Density-matrix conditions for an acyclic C₁₁H₁₃ anion in the Hubbard model

The neutral parent is C₁₁H₁₃, with the SMILES [CH2]C(=C)C(=C)C=C([CH2])C([CH2])=C. Its 11 carbons, numbered in that order, have one π orbital each, and the 10 bonds are 1–2–3, 4–5, 6–7–8, 9–10, 2–4, 4–6, 7–9 and 9–11. The Hamiltonian is H = −t Σ hᵢⱼ + U Σ nᵢ↑nᵢ↓, where hᵢⱼ = Σσ (c†ᵢσ cⱼσ + h.c.) hops along a bond. Here t = 1 and U = 4, so energies are in units of t.

We bound E₀, the lowest energy of this finite lattice model with 12 π electrons and any spin, by minimizing ⟨H⟩ under conditions that every two-electron density matrix obeys. The dual solutions are verified in interval arithmetic.

Bounds are rounded outwards (lower ones down, upper ones up). Gaps, gains and their percentages come from the printed numbers.

The Hückel levels are ±2.175, ±1.848, ±1.126, ±0.765 and 0 (three times), so 12 free electrons leave an open shell, with four in the three orbitals at 0. The best determinant found, which breaks spin symmetry with |n↑ − n↓| up to 0.88, gives E₀ ≤ −1.434 and a Lanczos vector of spin 0 over 213,444 determinants gives E₀ ≤ −2.545, a correlation energy of 1.111.

Averaged over spin rotations and the eight permutations of the atoms that preserve H, the one- and two-electron density matrices have 1046 distinct entries, which fix ⟨H⟩ and are tied by ⟨Σnᵢ⟩ = 12 and ⟨c†c(Σnᵢ − 12)⟩ = 0. Condition D asks for ⟨A†A⟩ ≥ 0 for every combination A of products cc, which gives blocks of 66 singlet and 55 triplet pairs. Alone, it lets all 66 electron pairs take the ground state of two electrons with the one-body terms divided by 11. That energy is at least −0.3673 for a singlet and −0.3658 for a triplet, so E₀ ≥ 66×(−0.3673) = −24.2418. This puts 8.66 electrons in one orbital.

Q does the same for c†c†, and G for c†c less a constant, with 121 charge and 121 spin operators. T1 and T2 ask for ⟨A†A + AA†⟩ ≥ 0 with A made of ccc or of c†cc, in which three-electron terms cancel. Here their terms lie on at most two atoms or on one of the 13 connected triples. Symmetry splits the blocks further.

conditions | largest block | seconds | E₀ ≥ | gap/correlation energy
DQ | 27 | 1.9 | −5.292 | 247%
DG | 43 | 5.4 | −3.747 | 108%
DQG | 43 | 6.2 | −3.231 | 62%
DQG + T1 | 48 | 7.7 | −3.018 | 43%
DQG + T2 terms within a bond | 43 | 6.2 | −3.231 | 62%
DQG + T2 terms on any two atoms | 119 | 9.8 | −3.030 | 44%
DQG + T1 + T2 | 149 | 15 | −2.837 | 26%

The optima found violate the missing conditions by these lowest eigenvalues, for A with a unit vector of coefficients over distinct products of spin orbitals.

optimum | Q (singlet, triplet) | G (charge, spin) | T1 (spin ½, 3/2) | T2 (spin ½, 3/2)
D | −4.9, −4.9 | −25, −43 | −4.0, −2.4 | −22, −21
DQ | imposed | −0.52, −0.59 | −0.11, −0.058 | −0.58, −0.59
DG | −0.15, −0.037 | imposed | −0.096, −0.021 | −0.11, −0.045
DQG | imposed | imposed | −0.046, −0.019 | −0.054, −0.028
DQG + T1 | imposed | imposed | imposed | −0.029, −0.024

A most violated T2 operator at the DQG optimum has 2%, 72% and 26% of its weight on one, two and three atoms. Of the 0.394 that T1 and T2 gain together, T1 alone brings 54% and T2 within bonds 0%. Taking one block out of DQG lowers its unrounded bound by 0.460 for Q's singlets, 0.376 for G's spin block, 0.168 for D's singlets, 0.080 for G's charge block and 0.005 for Q's triplets, and by under 0.001 for D's triplets. Some of the uncertified optimal moments compare with the symmetry-averaged trial state's as follows.

moment | DQ | DQG | all five | trial state
⟨n₁⟩ | 1.083 | 1.081 | 1.065 | 1.022
⟨n₂⟩ | 1.086 | 1.089 | 1.071 | 1.033
⟨n₄⟩ | 1.093 | 1.103 | 1.119 | 1.155
⟨n₅⟩ | 1.097 | 1.086 | 1.103 | 1.142
⟨n₆⟩ | 1.115 | 1.123 | 1.153 | 1.252
⟨n₁↑n₁↓⟩ | 0.097 | 0.111 | 0.107 | 0.073
⟨n₂↑n₂↓⟩ | 0.121 | 0.168 | 0.171 | 0.144
⟨n₄↑n₄↓⟩ | 0.125 | 0.179 | 0.209 | 0.245
⟨n₅↑n₅↓⟩ | 0.113 | 0.117 | 0.139 | 0.178
⟨n₆↑n₆↓⟩ | 0.129 | 0.167 | 0.211 | 0.305
⟨h₁₂⟩ | 1.142 | 0.992 | 0.994 | 0.996
⟨h₂₄⟩ | 0.615 | 0.741 | 0.773 | 0.660
⟨h₄₅⟩ | 1.269 | 1.051 | 1.049 | 1.101
⟨h₄₆⟩ | 0.951 | 0.918 | 0.963 | 0.982
⟨S₁·S₂⟩ | −0.783 | −0.331 | −0.309 | −0.334
⟨S₂·S₄⟩ | −0.188 | −0.135 | −0.137 | −0.089
⟨S₄·S₅⟩ | −0.885 | −0.362 | −0.313 | −0.303
⟨S₄·S₆⟩ | −0.508 | −0.220 | −0.204 | −0.160
natural occupation 5 | 1.494 | 1.343 | 1.425 | 1.641
natural occupation 6 | 1.253 | 1.176 | 1.118 | 1.000
natural occupation 7 | 1.253 | 1.176 | 1.118 | 1.000
natural occupation 8 | 0.156 | 0.461 | 0.480 | 0.404

As U varies, the first three rungs give these lower bounds.

U | best determinant | trial spin | E₀ ≤ | DQ | DG | DQG | last gap/correlation energy
−4 | −28.598 | 0 | −29.478 | −184.860 | −29.979 | −29.867 | 44%
1 | −8.788 | 1 | −8.961 | −9.587 | −9.161 | −9.045 | 49%
2 | −5.924 | 1 | −6.501 | −7.966 | −7.007 | −6.772 | 47%
4 | −1.434 | 0 | −2.545 | −5.292 | −3.747 | −3.231 | 62%
8 | 4.511 | 0 | 3.293 | −0.698 | 0.625 | 2.029 | 104%
16 | 13.378 | 0 | 12.502 | 7.723 | 6.633 | 10.759 | 199%